The B6–O1 spin correlation in boroxine from density matrices under an energy cap

Boroxine, B₃H₃O₃, is the planar ring O–BH–O–BH–O–BH, numbered 1 to 6 in that order. The ring atoms lie on a circle in the yz plane, with z pointing from its centre to O1 and numbers increasing from +z towards +y, and outside bonds are radial. Its bonds, and their symmetric copies, are O1–B2 = 1.37 and B–H = 1.19 Å. Ĥ is the Coulomb Hamiltonian of 6 π electrons (36 more are frozen) in 6 orbitals: π₁² π₂² π₃² of Hartree–Fock (RHF) in cc-pVDZ, and the 3 virtual π combinations closest to the STO-3G space. Its rounded integrals define a finite-basis problem, not the continuum one. Energies are in mEh, with totals counted from E(RHF) = −300.708 Eh. The Fock levels are π₁ −640, π₂ −544, π₃ −544, π₄ 231, π₅ 231 and π₆ 352. Percentages are uncertified weights of vectors in excitations i → a of the RHF determinant (only the largest are listed).

ψ is the lowest of 95 ¹A₁ states (in C₂v), and A is the B6–O1 spin correlation, the scalar product of the π spins on the two atoms, averaged over its C₂v images. Operators are projected on these states. Atomic orbitals are the valence STO-3G functions, projected on the active orbitals and Löwdin-orthogonalized. Enclose ⟨A⟩ in ψ by semidefinite programs over the 204 elements of the one- and two-electron density matrices, given the electron number N, the spin S and an upper bound U on the energy. Bounds are rounded outwards. Widths are taken from the printed bounds; other table entries, intermediate steps and diagnostics use unrounded values.

On the ¹A₁ states, verified factorizations give A₋ = −0.5 ≤ A ≤ A₊ = 0.25. Every state has ⟨O†O⟩ ≥ 0 for O ~ aa (D), a†a† (Q) and a†a (G), and ⟨O†O + OO†⟩ ≥ 0 for aaa (T1) and a†aa (T2). For O ~ a†a that keep its spin and spatial symmetry, the eigenstate ψ also obeys 7 Brillouin equations ⟨[Ĥ, O]⟩ = 0 (B) and, being the lowest, stability, ⟨[O†, [Ĥ, O]]⟩ ≥ 0 (St). So ⟨A⟩ lies between the extremes of A over all density matrices that pass these tests and have ⟨Ĥ⟩ ≤ U; no gap is needed. With U = −16.58, from full CI, verified dual solutions give these intervals, whose widths are in units of 0.0198, the distance from RHF's −0.0967 to the uncertified true −0.1165:
conditions | largest block | seconds | energy ≥ | ⟨A⟩ | width
D and occupations ≤ 2 | 13 | 0.096 | −1497 | [−1.390, 0.633] | 100
DQ | 13 | 0.12 | −43 | [−0.263, −0.053] | 11
DQG | 20 | 0.22 | −23.2 | [−0.161, −0.087] | 3.7
DQG + B | 20 | 0.21 | −23.2 | [−0.149, −0.098] | 2.6
DQG + T1 + T2 | 112 | 3.0 | −16.622 | [−0.1196, −0.1136] | 0.30
DQG + T1 + T2 + B | 112 | 2.3 | −16.622 | [−0.1186, −0.1145] | 0.21

B removes 31% of the DQG width. It cannot raise the energy bound, since the relaxed set is closed under orbital rotations. T1 and T2 take the distance from that bound to U from 6.62 to 0.042, for which a square-root law predicts a width of 0.074×√(0.042/6.62) ≈ 0.0059; it is 0.006. Keeping occupations between 0 and 2, DQG + B gives [−0.153, −0.096] without D, [−0.153, −0.095] without Q and [−0.242, −0.066] without G.

On states of this N and S, with the squares O†O sorted by O's spin, the DQG certificates read, with rounded multipliers, A + 0.161 ⪰ 0.00308(U − Ĥ) + squares, whose mean in ψ includes 46% from triplet G, 29% from singlet G and 14% from singlet Q; and −0.087 − A ⪰ 0.00262(U − Ĥ) + squares, whose mean in ψ includes 46% from singlet G, 19% from triplet G and 15% from singlet Q. DQG's extreme one-electron density matrices (uncertified) differ most in:
element | at the minimum | in ψ | at the maximum
π₃–π₅ | 0.115 | 0.033 | −0.050
π₃–π₆ | 0.070 | 0.000 | −0.076
π₁–π₆ | 0.073 | 0.028 | 0.018
π₁–π₅ | −0.014 | 0.000 | 0.024
The minimum has |⟨[Ĥ, O]⟩| = 94 for the rotation of π₃ into π₆, and a violated doublet T2 condition, led by a†(π₃) a(π₃) a(π₆). The maximum has |⟨[Ĥ, O]⟩| = 100 for the rotation of π₃ into π₆, and a violated doublet T2 condition, led by a†(π₂) a(π₃) a(π₆).

Looser caps give these intervals, beside the extremes over genuine states under the same cap:
cap U | all ¹A₁ states (uncertified) | DQG | DQG + B | DQG + B + St
none | – | [−0.613, A₊] | [−0.613, A₊] | [−0.613, A₊]
0 (RHF) | [−0.179, −0.063] | [−0.198, −0.056] | [−0.176, −0.073] | [−0.176, −0.078]
−16.1 (CISD) | [−0.127, −0.107] | [−0.162, −0.085] | [−0.150, −0.097] | [−0.150, −0.097]
−16.58 (full CI) | [−0.1175, −0.1155] | [−0.161, −0.087] | [−0.149, −0.098] | [−0.149, −0.098]

The RHF value, −0.09671, is first excluded by DQG + B, and DQG + T1 + T2 + B proves that correlation in this space lowers ⟨A⟩ by 0.0177 to 0.0219. ⟨A⟩ is negative, as DQ is the first to prove.